Quantum bond vibrations in a C₂₀H₁₄²⁺ skeleton with two five-membered rings and two six-membered rings

In a Su–Schrieffer–Heeger model without Coulomb terms, 18 π electrons in all, each of spin ½, move on 20 carbon atoms, bonded along 1–2–3–4–5–6–7–8–3, 1–20–4, 7–9–10–11–12–13–9, 11–14–15–16–17–18–19–14. The one-electron matrix h has −t on each of the 23 bonds, and each t is the coordinate of its own untruncated oscillator, with the potential (t − 1)²/κ and the quantum ω. In units of an unstrained bond's hopping, κ = 0.4 and ω = 0.1. Enclose the ground energy E, counted from the free oscillators' zero-point energy.

Bounds are rounded outwards (lower ones down, upper ones up), and both terms of a bond's energy are rounded so as to lower it. The tables' gaps come from the printed numbers.

At t = 1, det(x + h) = (x − 1)(x + 1)(x¹⁸ − 22x¹⁶ + 199x¹⁴ − 4x¹³ − 960x¹² + 60x¹¹ + 2683x¹⁰ − 342x⁹ − 4416x⁸ + 938x⁷ + 4138x⁶ − 1300x⁵ − 1974x⁴ + 868x³ + 325x² − 220x + 28). The occupied Hückel levels are −2.428, −2.273, −1.984, −1.604, −1.254, −1.125, −1.000, −0.817, −0.570, which give −26.110. A Lewis structure that doubles 1–2, 3–8, 4–20, 5–6, 7–9, 10–11, 12–13, 14–19, 15–16, at t = 1.4, gives E ≤ −9·2.4 = −21.6.

At any geometry the electrons' energy is at least −tr|X| − 2μ, with X = h − μ, and tr|X| ≤ tr(A + XA⁻¹X)/2 for every matrix A > 0. That is quadratic in the t's, so H lies above a set of softened harmonic oscillators. For μ = 0 and a diagonal A, each atom adds −A/2. A bond gains −ct², with c the mean of 1/A on its two atoms, and its ground energy is −c/(1 − κc) + (ω/2)(√(1 − κc) − 1).
A = 1.9, as in McClelland's bound, gives E ≥ −20·0.95 − 23(0.6667 + 0.0056) = −34.4629. Better, take A = 1.8 on the 14 atoms with two bonds and 2.2 on the six atoms with three bonds:
eight bonds of type 2–2: c = 5/9, 1 − κc = 7/9, energy −0.7143 − 0.006
twelve bonds of type 2–3: c = 50/99, 1 − κc = 79/99, energy −0.633 − 0.0054
three bonds of type 3–3: c = 5/11, 1 − κc = 9/11, energy −0.5556 − 0.0048
So E ≥ −(14·1.8 + 6·2.2)/2 − 8·0.7203 − 12·0.6384 − 3·0.5604 = −34.3044.

From above, relaxing the bonds to t = 1 + κp, with p the bond order, moves the levels to −2.95, −2.77, −2.44, −1.97, −1.54, −1.39, −1.28, −1.07, −0.78, at an elastic cost of 3.154. From the unrounded levels, that determinant gives E ≤ −29.240, and mixing in states with one phonon and one electron–hole pair gives E ≤ −29.306 (30 ms). The unrounded levels' HOMO–LUMO gap goes from 0.122 to 0.298. The tables give upper minus lower bound relative to the upper bound's gain over Hückel, here 3.196. The choice A = |X|, with μ at the Fermi level, makes the inequality exact at one geometry. At the relaxed one its diagonal is 1.63, 1.47, 1.92, 1.87, 1.65, 1.57, 1.96, 1.59, 1.84, 1.47, 1.82, 1.55, 1.54, 1.97, 1.62, 1.70, 1.65, 1.70, 1.62, 1.50. The first two rows are worked above, and the last bound is a separate certificate with a full matrix A.
A | E ≥ | gap
a number | −34.4629 | 161%
by number of bonds | −34.3044 | 156%
|X| with every t ≈ 1.23 | no bound: the oscillators are unstable | undefined
|X| at the relaxed geometry | no bound: the oscillators are unstable | undefined
optimized (20 ms) | −29.597 | 9.1%

The optimized A leaves frequencies of 0.39 to 0.89 times ω. Against the determinant it loses 0.357, 13% of that in the potential's minimum and 87% in zero-point energy, while the phonon admixture gains 0.066. Uncertified:
bonds | Hückel p | relaxed t | mean t in the lower bound
1–2 | 0.61 | 1.25 | 1.25
1–20 | 0.67 | 1.28 | 1.26
2–3 | 0.43 | 1.16 | 1.17
3–4 | 0.47 | 1.19 | 1.18
3–8 | 0.69 | 1.28 | 1.28
4–5 | 0.65 | 1.27 | 1.25
4–20 | 0.40 | 1.15 | 1.17
5–6 | 0.58 | 1.23 | 1.24
6–7 | 0.58 | 1.24 | 1.23
7–8 | 0.47 | 1.18 | 1.19
7–9 | 0.52 | 1.20 | 1.21
9–10 | 0.64 | 1.26 | 1.23
9–13 | 0.31 | 1.10 | 1.14
10–11 | 0.56 | 1.23 | 1.22
11–12 | 0.35 | 1.12 | 1.15
11–14 | 0.52 | 1.21 | 1.20
12–13 | 0.86 | 1.36 | 1.32
14–15, 14–19 | 0.54 | 1.22 | 1.22
15–16, 18–19 | 0.71 | 1.28 | 1.28
16–17, 17–18 | 0.63 | 1.25 | 1.25

one change | range of relaxed t | E ≥, relaxed A | E ≥, optimized A | E ≤ | gap
ω = 0.03 | as above | unstable | −29.363 | −29.262 | 3.2%
ω = 0.3 | as above | unstable | −30.151 | −29.406 | 23%
ω = 0.5 | as above | unstable | −30.631 | −29.485 | 34%
ω = 1 | as above | unstable | −31.680 | −29.632 | 58%
κ = 0.1 | 1.03 to 1.09 | −27.019 | −27.005 | −26.908 | 12%
κ = 0.2 | 1.06 to 1.18 | −27.912 | −27.876 | −27.707 | 11%
κ = 0.3 | 1.08 to 1.27 | unstable | −28.739 | −28.506 | 9.7%
κ = 1.2 | 1.21 to 2.14 | unstable | −36.494 | −35.750 | 7.7%
κ = 1.5 | 1.23 to 2.43 | unstable | −39.131 | −38.186 | 7.8%